Magnetization steps of spins 1/2 on a triangulated polyhedron with 14 vertices

All 14 sites have spin s = 1/2. H = Σ J Sᵢ·Sⱼ over 36 bonds:
J = 1 on the path 1–2–…–14, 1–3, 1–4, 1–5, 2–5, 2–6, 2–7, 3–7, 3–8, 4–8, 4–9, 5–9, 6–9, 6–10, 6–14, 7–12, 7–14, 8–11, 8–12, 9–11, 10–13, 10–14, 11–13, 12–14
Bound the lowest energy E(S) of each total spin. With M the total Sᶻ, which M are provably the ground state's in H − hM?

Bounds on E(S) are rounded outwards (lower ones down, upper ones up). Gaps, steps and percentages come from the printed numbers.

The polarized state has E(7) = 36×0.25 = 9. A magnon Σ uᵢS⁻ᵢ lowers this by ε if εuᵢ = Σⱼ J sⱼ(uᵢ − uⱼ). Here Σⱼ J sⱼ is 2 on {1,13}, 2.5 on {2,3,4,5,10,11,12,14} and 3 on {6,7,8,9}, which leads to ε(ε − 2)(ε − 5/2)²(ε − 7/2)³(ε − 4)(ε² − (7/2)ε + 2)(ε² − (11/2)ε + 13/2)² = 0. The largest ε is 4. Magnons are bosons whose hard cores and SᶻSᶻ repulsion (J > 0) only raise the energy, so E(7 − k) ≥ 9 − 4k, and ε is the saturation field. A mode with this ε has u = 1 on {6,8} and −1 on {7,9}, and 0 elsewhere.

For S = 5, split H − (53/12)M into solvable pieces and their symmetry images, whose minima add up to a lower bound. S(A) sums the spins on the sites A, and a ⊗ b → c gives the sizes of two spins and of their sum. M′ is a piece's own M:
  (1/6) S₆·S(2,5,10,14) − (5/12)M′ is least at 1/2 ⊗ 2 → 3/2: (1/6)×(−3/2) − (5/12)×(3/2) = −7/8; likewise S₇·S(2,3,12,14), S₈·S(3,4,11,12) and S₉·S(4,5,10,11)
  (1/4) S(1,2,3)² − (3/4)M′ is least at spin 1/2: (1/4)×(3/4) − (3/4)×(1/2) = −3/16 [8 images]
  (1/6) S(2,3,7)² − (1/2)M′ is least at spin 1/2: (1/6)×(3/4) − (1/2)×(1/2) = −1/8 [8 images]
  (1/4) S(2,6,7)² − (3/4)M′ is least at spin 1/2: (1/4)×(3/4) − (3/4)×(1/2) = −3/16 [8 images]
  (1/6) S(2,4)·S(3,5) − (1/3)M′ is least at 1 ⊗ 1 → 1: (1/6)×(−1) − (1/3)×1 = −1/2; likewise S(10,12)·S(11,14)
Bonds in several pieces get their full J: 2×1/2 = 1 on 1–2, 6–7; 1/2 + 1/3 + 1/6 = 1 on 2–3, 2–6 (and bonds equivalent by symmetry). The pieces' fields total 4×3/4 = 3 on 1, 13; 3×3/4 + 2×1/2 + 2×5/12 + 1/3 = 53/12 on 2, 3, 4, 5, 10, 11, 12, 14; 4×3/4 + 2×1/2 + 5/12 = 53/12 on 6, 7, 8, 9. The field missing on single spins costs at most 2×(17/12)×(1/2) = 17/12. Subtract the squares' s(s+1) terms, 12. The sum is −4×7/8 − 8×3/16 − 8×1/8 − 8×3/16 − 2×1/2 − 17/12 − 12 = −263/12, so at M = S, E(S) ≥ −263/12 + (53/12)S.

A moment bound minimizes ⟨H⟩ requiring only ⟨O†O⟩ ≥ 0 for spin polynomials O of a given degree (at degree 3, scalars and vectors on connected sites), and that S² acts as S(S+1) in the moments used. From degree 2 it also uses two facts about a sector's lowest state: ⟨[H, Sᵢ·Sⱼ×Sₖ]⟩ = 0, and ⟨[O, [H, O]]⟩ ≥ 0 for O = Σ c Sᵢ·Sⱼ. At S = 5 the sizes are 13 (<0.1 s), 250 (0.4 s) and 1976 (6 s) moments. Certified bounds on E(S), with the pieces retuned for each S:
S | multiplets | magnons ≥ | pieces ≥ | degree 1 ≥ | degree 2 ≥ | degree 3 ≥ | trial ≤
6 | 13 | 5.000 | 4.583 | −0.001 | 4.866 | 4.999 | 5.000
5 | 77 | 1.000 | 0.166 | −3.001 | 1.264 | 1.468 | 1.496
4 | 273 | −3.000 | −3.500 | −5.501 | −1.663 | −1.471 | −1.267
3 | 637 | −7.000 | −7.000 | −7.501 | −3.997 | −3.828 | −3.531
2 | 1001 | −11.000 | −9.000 | −9.001 | −5.745 | −5.569 | −5.294
1 | 1001 | −15.000 | −9.000 | −10.001 | −6.895 | −6.687 | −6.401
0 | 429 | −19.000 | −9.000 | −10.501 | −7.418 | −7.114 | −7.003

Relative to the spectrum's width, about 9 + 7.003 = 16.003, the worst gaps to the trial energies are 75% for magnons (at S = 0), 23% for pieces (at S = 2), 31% for degree 1 (at S = 6), 3.1% for degree 2 (at S = 1) and 1.9% for degree 3 (at S = 3).

M = S is lowest wherever its trial energy − hS is below the lower bound − hS′ of every other spin S′. That proves these steps below saturation:
  M = 0 between h = 0 and −6.687 + 7.003 = 0.316
  M = 1 between h = −6.401 + 7.114 = 0.713 and −5.569 + 6.401 = 0.832
  M = 2 between h = −5.294 + 6.687 = 1.393 and −3.828 + 5.294 = 1.466
  M = 3 between h = −3.531 + 5.569 = 2.038 and −1.471 + 3.531 = 2.06
  M = 4 between h = −1.267 + 3.828 = 2.561 and 1.468 + 1.267 = 2.735
  M = 5 between h = 1.496 + 1.471 = 2.967 and 5 − 1.496 = 3.504
  M = 6 between h = 5 − 1.468 = 3.532 and 9 − 5 = 4
The widest of these, at 5/7 of the full M, spans 13% of the saturation field.